Lowest level of a quantum-well structure with 250 meV barriers

In this cross-section the outer rectangles reach to infinity. The inner columns are 6, 4 and 5 nm wide, and the inner rows, from the top, 8, 3 and 6 nm high.

  1    2    3   [4]   5
  6   [7]  [8]  [9]  10
 11  [12]  13  [14]  15
[16] [17] [18] [19]  20
 21   22   23  [24]  25

Brackets mark the well material, with V = 0 and effective mass m = 0.067. Elsewhere V = 250 meV and m = 0.092. Bound the lowest level E of −∇·c∇ + V in the plane, where c = (38.1/m) meV·nm², and its binding energy below the continuum of the quantum wells. Then bound the probabilities of some well-occupied rectangles.

Bounds, including those on the binding energy and probabilities, are rounded outwards (lower ones down, upper ones up). Gaps, binding energies and the probabilities' ranges come from the printed bounds.

In meV and nm, c = 568.7 in the well and 414.1 outside. Motion along any one column or row costs at least that line's one-dimensional lowest level ε.

line | well widths | ε ≥
column 1, 6, 11, 16, 21 | 6 nm | 61
column 2, 7, 12, 17, 22 | 17 nm | 13.2
column 3, 8, 13, 18, 23 | 8 nm and 6 nm | 41.3
column 4, 9, 14, 19, 24 | unbounded | 0
column 5, 10, 15, 20, 25 | no well | 250
row 1, 2, 3, 4, 5 | 5 nm | 75.8
row 6, 7, 8, 9, 10 | 15 nm | 16.3
row 11, 12, 13, 14, 15 | 6 nm and 5 nm | 60.5
row 16, 17, 18, 19, 20 | unbounded | 0
row 21, 22, 23, 24, 25 | 5 nm | 75.8

The outermost lines put the continuum's edge between 61.067 and 61.068. With ε as the potential along the other axis, and the smaller c throughout, the adiabatic bound is E ≥ 30.4 by columns and 27.2 by rows. Hard walls around a 15×8 nm rectangle give E ≤ 568.7×289π²/14400 ≤ 112.7, too high to show binding.

Hersch's method gives each shared border its own number p, and adds p∫ψ² over that border to the energy on one side and −p∫ψ² on the other, which changes nothing in total. Each rectangle then separates into intervals with these Robin coefficients at their ends (c∂ψ/∂n + pψ = 0), and E is at least the lowest rectangle's level. The table gives each interval's two coefficients and its ground state, with rounded constants and coordinates measured within the rectangle, and adds up the exact levels, each rounded down.

rectangle | x ends: ground state | y ends: ground state | level ≥
1 | (open, −214): exp(0.517x) | (−202, open): exp(−0.488y) | 250 − 110.6 − 98.6 = 40.8
2 | (214, −12): sin(0.179x + 0.33) | (−304, open): exp(−0.734y) | 250 + 13.3 − 223.2 = 40.1
3 | (12, −134): cosh(0.357x + 0.081) | (−254, open): exp(−0.613y) | 250 − 52.8 − 155.8 = 41.4
4 | (134, 290): sin(0.326(5−x) + 0.57) | (−108, open): exp(−0.190y) | 60.3 − 20.6 = 39.7
5 | (−290, open): exp(−0.700x) | (−50, open): exp(−0.121y) | 250 − 203.1 − 6.1 = 40.8
6 | (open, −298): exp(0.720x) | (−16, 202): sin(0.128(8−y) + 0.26) | 250 − 214.5 + 6.7 = 42.2
7 | (298, −4): sin(0.196x + 0.36) | (16, 304): sin(0.176(8−y) + 0.32) | 21.8 + 17.6 = 39.4
8 | (4, 20): cos(0.101x − 0.069) | (168, 254): sin(0.244(8−y) + 0.50) | 5.8 + 33.8 = 39.6
9 | (−20, 298): sin(0.206(5−x) + 0.37) | (52, 108): cos(0.168y − 0.50) | 24.0 + 16.0 = 40.0
10 | (−298, open): exp(−0.720x) | (2, 50): cos(0.110y − 0.044) | 250 − 214.5 + 4.9 = 40.4
11 | (open, −226): exp(0.546x) | (−170, 16): cosh(0.458(3−y) + 0.085) | 250 − 123.4 − 86.8 = 39.8
12 | (226, 150): cos(0.283x − 0.95) | (−2, −16): cosh(0.104y − 0.034) | 45.6 − 6.2 = 39.4
13 | (−150, −118): cosh(0.455(4−x) − 0.73) | (−136, −168): cosh(0.548y − 0.69) | 250 − 85.9 − 124.4 = 39.7
14 | (118, 302): sin(0.320(5−x) + 0.54) | (2, −52): cosh(0.180y + 0.020) | 58.4 − 18.5 = 39.9
15 | (−302, open): exp(−0.729x) | (36, −2): cos(0.158y − 0.50) | 250 − 220.3 + 10.3 = 40.0
16 | (open, −84): exp(0.148x) | (292, 170): sin(0.303y + 0.53) | −12.5 + 52.1 = 39.6
17 | (84, 30): cos(0.170x − 0.72) | (300, 2): sin(0.203y + 0.37) | 16.3 + 23.5 = 39.8
18 | (−30, 8): cosh(0.105(4−x) + 0.14) | (256, 136): sin(0.284y + 0.56) | −6.3 + 46.0 = 39.7
19 | (−8, 292): sin(0.220(5−x) + 0.41) | (104, −2): cos(0.146y − 0.90) | 27.6 + 12.0 = 39.6
20 | (−292, open): exp(−0.705x) | (50, −36): sinh(0.0675y + 0.63) | 250 − 205.9 − 1.9 = 42.2
21 | (open, −40): exp(0.0966x) | (open, −292): exp(0.705y) | 250 − 3.9 − 205.9 = 40.2
22 | (40, 12): cos(0.137x − 0.61) | (open, −300): exp(0.724y) | 250 + 7.7 − 217.4 = 40.3
23 | (−12, −126): cosh(0.351x − 0.083) | (open, −256): exp(0.618y) | 250 − 51.0 − 158.3 = 40.7
24 | (126, 290): sin(0.322(5−x) + 0.56) | (open, −104): exp(0.183y) | 58.9 − 19.1 = 39.8
25 | (−290, open): exp(−0.700x) | (open, −50): exp(0.121y) | 250 − 203.1 − 6.1 = 40.8

Hence E ≥ 39.4, set by rectangles 7 and 12. Subdividing tightens this. Each row below uses the optimal p on its grid for the lower bound, and Rayleigh–Ritz with piecewise biquadratic functions for the upper one. Those end in exponential tails.

parts per inner side | per open side | numbers p | lower | upper | gap/binding | time
1 | 1 | 40 | 39.78 | 45.17 | 27% | 7 ms
2 | 2 | 180 | 40.61 | 41.51 | 4.5% | 20 ms
4 | 4 | 760 | 41.02 | 41.22 | 1.0% | 70 ms
8 | 8 | 3120 | 41.157 | 41.207 | 0.25% | 0.3 s
16 | 17 | 13284 | 41.192 | 41.205 | 0.065% | 1.9 s

It binds by 19.862 to 19.876 meV (the table divides by the first), where the adiabatic bound allows 30.7 and the certificate 21.7.

Add a potential ±v where the ground state has probability P. As a trial state it gives E(±v) ≤ E ± vP, so with E ≤ 41.205, Hersch's lower bounds on E(+v) and E(−v) confine P.

place | v | E(+v) ≥ | E(−v) ≥ | proved range of P | best trial state
7 | 2 | 41.528 | 40.767 | 16.1% to 21.9% | 19.1%
8 | 2 | 41.523 | 40.776 | 15.9% to 21.5% | 18.7%
9 | 2 | 41.419 | 40.879 | 10.7% to 16.3% | 13.5%
17 | 2 | 41.388 | 40.911 | 9.1% to 14.7% | 11.9%
the barrier | 5 | 41.468 | 40.840 | 5.2% to 7.3% | 6.3%